Building a superpotential for a sum of two powers, one function at a time

In the continuum in three dimensions, H = −∇² + V(r) (ħ = 1, mass ½), with V(r) = √r − 4/√r. Bound the lowest level E with ℓ = 0 and with ℓ = 1 by factorizing H. Errors are relative to the kinetic energy.

Bounds are rounded outwards (lower ones down, upper ones up). Errors come from the printed numbers, unless stated otherwise.

For ℓ = 0 and any φ(r), let A = d/dr − 1/r + φ. On reduced radial functions H = A†A + L, where L = V + φ′ + 2φ/r − φ², so E ≥ inf L (Barta), as A†A ≥ 0. If the solution of Au = 0 has a finite norm and energy, it gives the upper bound ⟨L⟩. Maximizing inf L is a convex problem. Of 29 candidate terms, each step adds the one that does best and can be rounded and proved in interval arithmetic, with near ties going to the shorter formula. A few of the others, picked by rank, are compared with it, using unrounded and uncertified optima. The tables give each step's bounds, L at a few radii, and the time to round and prove the lower bound. Errors are measured from the middle of the node count's interval.

1. Alone, r^(1/4) leaves an error of 17%. Using a constant instead would make it 1.8 times as large, and using 1/(5 + r) instead would make it 2.7 times as large. With φ = r^(1/4), L = 2.25/r^(3/4) − 4/√r ≥ −1.88, tightest at r ≈ 0.51. Here u = r exp(−0.8r^(5/4)).
2. Adding r/√(1 + r²) removes 90% of the error. That gain would be 99% as large with r e^(−0.5r), 48% with 1/(5 + r) and 2.0% with 1/r. With φ = 0.84r^(1/4) + 0.332r/√(1 + r²), L = 1.89/r^(3/4) − 4/√r + 0.2944√r + 0.996/√(1 + r²) − 0.55776r^(5/4)/√(1 + r²) − 0.110224r²/(1 + r²) − 0.332r²/(1 + r²)^(3/2) ≥ −1.682, tightest at r ≈ 0.34 and 1.2. Here u = r exp(−0.672r^(5/4) − 0.332√(1 + r²)).
3. Adding r/√(25 + r²) removes 60% of the error. That gain would be 91% as large with r/(25 + r²), 33% with 1/(2 + r) and under 1% with 1/r. With φ = 0.88r^(1/4) + 0.224r/√(1 + r²) + 0.227r/√(25 + r²), φ′ = 0.22/r^(3/4) + 0.224/(1 + r²)^(3/2) + 5.675/(25 + r²)^(3/2) and L ≥ −1.6688, tightest at r ≈ 0.46 and 1.6.
4. Adding r/√(0.04 + r²) removes 61% of the error. That gain would be 45% as large with r/(0.04 + r²). With φ = 0.553r^(1/4) + 0.299r/√(1 + r²) + 0.49r/√(25 + r²) + 0.2223r/√(0.04 + r²), φ′ = 0.13825/r^(3/4) + 0.299/(1 + r²)^(3/2) + 12.25/(25 + r²)^(3/2) + 1.1115/(1 + 25r²)^(3/2) and L ≥ −1.6635, tightest at r ≈ 0.50 and 1.4.
5. Adding r/(0.04 + r²) removes 47% of the error. That gain would be 40% as large with e^(−5r). With φ = 0.64r^(1/4) + 0.24r/√(1 + r²) + 0.428r/√(25 + r²) + 0.1995r/√(0.04 + r²) − 0.013r/(0.04 + r²), φ′ = 0.16/r^(3/4) + 0.24/(1 + r²)^(3/2) + 10.7/(25 + r²)^(3/2) + 0.9975/(1 + 25r²)^(3/2) + 0.325(1 + 5r)(5r − 1)/(1 + 25r²)² and L ≥ −1.6619, tightest at r ≈ 1.2 and 4.1.

A validated node count gives −1.66008861 < E < −1.66008860, with a kinetic energy near 1.27.
step | lower | error | upper | error | L(0.2) | L(0.61) | L(1.1) | L(1.9) | L(3) | time
1 | −1.88 | 17% | −1.649 | 0.87% | −1.42 | −1.86 | −1.72 | −1.51 | −1.32 | 6 ms
2 | −1.682 | 1.7% | −1.65962 | 0.037% | −1.606 | −1.667 | −1.681 | −1.651 | −1.545 | 30 ms
3 | −1.6688 | 0.69% | −1.65998 | 0.0086% | −1.502 | −1.6653 | −1.6660 | −1.6682 | −1.6660 | 70 ms
4 | −1.6635 | 0.27% | −1.6600824 | 0.00049% | −1.5762 | −1.6619 | −1.6622 | −1.6621 | −1.6612 | 0.1 s
5 | −1.6619 | 0.14% | −1.66008767 | 0.000074% | −1.6512 | −1.6605 | −1.6617 | −1.6590 | −1.6589 | 0.1 s

Refitting without one term multiplies the final unrounded error by ∞ (r^(1/4)), 11 (r/√(1 + r²)), 9.0 (r/√(25 + r²)), 3.5 (r/√(0.04 + r²)) and 1.9 (r/(0.04 + r²)). At step 4 the dual optimum (uncertified), the lowest-energy distribution that these terms can't rule out, puts probabilities 0.0017, 0.3011, 0.6556 and 0.0416 at r ≈ 0.05600, 0.4905, 1.445 and 3.630. Its ⟨r⟩ ≈ 1.25 and ⟨V⟩ ≈ −2.94 compare with the true 1.25 and −2.93.

For ℓ = 1, L = V + φ′ + 4φ/r − φ².

1. Alone, r^(1/4) leaves an error of 5.3%. Using a constant instead would make it 3.3 times as large, and using 1/(10 + r) instead would make it 4.8 times as large. With φ = 0.86r^(1/4), L = 3.655/r^(3/4) − 4/√r + 0.2604√r ≥ −0.288, tightest at r ≈ 2.1. Here u = r² exp(−0.688r^(5/4)).
2. Adding r/(1 + r²) removes 87% of the error. That gain would be 98% as large with r e^(−0.2r). With φ = 0.945r^(1/4) − 0.31r/(1 + r²), L = 4.01625/r^(3/4) − 4/√r + 0.106975√r − 1.55/(1 + r²) + 0.5859r^(5/4)/(1 + r²) + 0.5239r²/(1 + r²)² ≥ −0.239, tightest at r ≈ 1.3 and 2.9. Here u = r² (1 + r²)^(0.155) exp(−0.756r^(5/4)).
3. Adding r/(0.25 + r²) removes 31% of the error. That gain would be 58% as large with r e^(−4r²). With φ = 0.935r^(1/4) − 0.2r/(1 + r²) − 0.078r/(0.25 + r²), L = 3.97375/r^(3/4) − 4/√r + 0.125775√r − 0.39/(0.25 + r²) + 0.14586r^(5/4)/(0.25 + r²) − 1/(1 + r²) + 0.374r^(5/4)/(1 + r²) + 0.149916r²/(0.25 + r²)² − 0.0312r²/((1 + r²)(0.25 + r²)) + 0.36r²/(1 + r²)² ≥ −0.2367, tightest at r ≈ 1.1 and 2.6.

A validated node count gives −0.2314718 < E < −0.2314717, with a kinetic energy near 1.07.
step | lower | error | upper | error | L(0.6) | L(1.4) | L(2.2) | L(3.2) | L(5) | time
1 | −0.288 | 5.3% | −0.2289 | 0.24% | 0.399 | −0.233 | −0.287 | −0.243 | −0.113 | 8 ms
2 | −0.239 | 0.70% | −0.23123 | 0.023% | −0.0001 | −0.2386 | −0.2371 | −0.2384 | −0.2203 | 30 ms
3 | −0.2367 | 0.49% | −0.231399 | 0.0068% | −0.1392 | −0.2344 | −0.2359 | −0.2340 | −0.2043 | 40 ms

At step 3 the dual optimum (uncertified), the lowest-energy distribution that these terms can't rule out, puts probabilities 0.21 and 0.79 at r ≈ 1.02 and 2.60. Its ⟨r⟩ ≈ 2.27 and ⟨V⟩ ≈ −1.31 compare with the true 2.31 and −1.30.

These factorizations alone put the excitation energy between 1.4233 and 1.4306.